Three qubits on a triangle with antisymmetric exchange, and one mode with rotating-wave coupling

With Pauli matrices X, Y, Z and an untruncated oscillator a, in units of a's quantum,
H = 0.5(Z₁ + Z₂ + Z₃) + 0.25(X₁Z₂ − Z₁X₂ − X₁Z₃ + Z₁X₃ + X₂Z₃ − Z₂X₃) + a†a + [(0.4(X₁ − X₃) − 0.4i(Y₁ − Y₃))a† + h.c.].
Bound the ground energy E from below, by sums of squares and by constraints on the ground state's moments.

Bounds are rounded outwards (lower ones down, upper ones up). Gaps and percentages come from the printed numbers.

H is real. A Ritz state with up to 6 quanta gives E ≤ −1.91878380, which is S ≈ 0.419 below the uncoupled level at −1.500. Dropping the square A†A with A = 0.4(X₁ − X₃) − 0.4i(Y₁ − Y₃) + a leaves −0.64 + 0.18(Z₁ + Z₃) + 0.5Z₂ + 0.25(X₁Z₂ − Z₁X₂ − X₁Z₃ + Z₁X₃ + X₂Z₃ − Z₂X₃) + 0.32(X₁X₃ + Y₁Y₃), so E ≥ −2.2194, a gap of 0.72 S.

Any other squares A†A may be dropped too, if what remains acts on the qubits alone. Letting A combine a, a† and qubit operators of the same symmetry gives −2.0068, closing 71% of that gap. Further terms in A, the best pair first, with the runners-up in brackets:
Z₁Z₂a and Z₁Z₂a†: −1.9278, 97% closed (in their place, the pair with Z₂Z₃a would reach about −1.9278 and that with Z₁a −1.9279).
X₁a and X₁a†: −1.91943, 99.8% closed (in their place, the pair with iY₁Z₂a would reach about −1.91943 and that with iY₁a −1.91943).

Pruned and rounded, such a certificate is H = R + Σ Qᵢⱼvᵢ†vⱼ, with Q positive semidefinite and given by its lower triangle:
v = (X₁, iY₁, X₃, iY₃, X₁X₃, Z₁X₃, Z₁Z₃, a, a†),
Q = [0.176; −0.141, 0.212; −0.173, 0.137, 0.174; 0.159, −0.168, −0.157, 0.164; 0.032, −0.109, −0.029, 0.063, 0.079; −0.04, 0.135, 0.036, −0.079, −0.096, 0.122; −0.003, 0.011, 0.003, −0.006, −0.007, 0.009, 0.003; 0.402, −0.319, −0.4, 0.366, 0.069, −0.086, −0.007, 0.932; −0.002, 0.081, 0, −0.034, −0.069, 0.086, 0.007, 0, 0.068].
Expanding reproduces H's terms with oscillators, here up to adjoints:
X₁a: 0.402 − 0.002 = 0.4
iY₁a: 0.319 + 0.081 = 0.4
X₃a: −0.4
iY₃a: −0.366 − 0.034 = −0.4
a†a: 0.932 + 0.068 = 1
X₁X₃a: 0.069 − 0.069 = 0
Z₁X₃a: −0.086 + 0.086 = 0
Z₁Z₃a: −0.007 + 0.007 = 0
What remains is R = −0.998 + 0.058X₁ + 0.146Z₁ + 0.5Z₂ − 0.064X₃ + 0.186Z₃ + 0.25(X₁Z₂ − Z₁X₂ + X₂Z₃ − Z₂X₃) + 0.076X₁X₃ − 0.146X₁Z₃ + 0.322Y₁Y₃ + 0.044Z₁X₃ − 0.158Z₁Z₃, whose lowest eigenvalue gives E ≥ −2.073. This short version closes 49% of the first gap.

Allowing every A that is linear in the oscillator is the same as minimizing ⟨H⟩ over moments of degree 2 with all ⟨A†A⟩ ≥ 0, and gives −1.91878381. An eigenstate also has ⟨[H, O]⟩ = 0.
A ground state has ⟨O†[H, O]⟩ ≥ 0 as well, since O cannot lower its energy. One case limits the fourth moment:
O = a²: ⟨0.8(X₁a†²a − X₃a†²a) − 0.8i(Y₁a†²a − Y₃a†²a) + 2a†²a²⟩ ≤ 0.

With O running over the products whose commutator fits the degree, and ⟨Oᵢ†[H, Oⱼ]⟩ a positive matrix, these constraints leave the bound at −1.91878381, a gap of 2.4e-8 S, both at degree 2 (199 moments, 0.6 s) and at degree 4 (491 moments, 10 s). The solver's residuals are bounded with the ground state's ‖aᵏψ‖ ≤ 1.6ᵏ, which follows from taking those powers for O. Maximizing ⟨H⟩ under all the constraints gives E ≤ −1.918713 with no trial state.

With ⟨H⟩ held below the Ritz bound, the squares and commutators of degree 4, with the limits on fourth moments, enclose these moments of the equal mixture of ground states:
moment | optimum with squares of degree 2 (uncertified) | proved
⟨Z₁⟩ | −0.162 | [−0.1619, −0.1618]
⟨Z₂⟩ | −0.961 | [−0.9615, −0.9614]
⟨Z₃⟩ | −0.162 | [−0.1619, −0.1618]
⟨X₁Z₂⟩ | −0.679 | [−0.6795, −0.6794]
⟨Z₁X₂⟩ | 0.200 | [0.2000, 0.2001]
⟨X₁Z₃⟩ | 0.081 | [0.0806, 0.0807]
⟨Z₁X₃⟩ | −0.081 | [−0.0807, −0.0806]
⟨X₂Z₃⟩ | −0.200 | [−0.2001, −0.2000]
⟨Z₂X₃⟩ | 0.679 | [0.6794, 0.6795]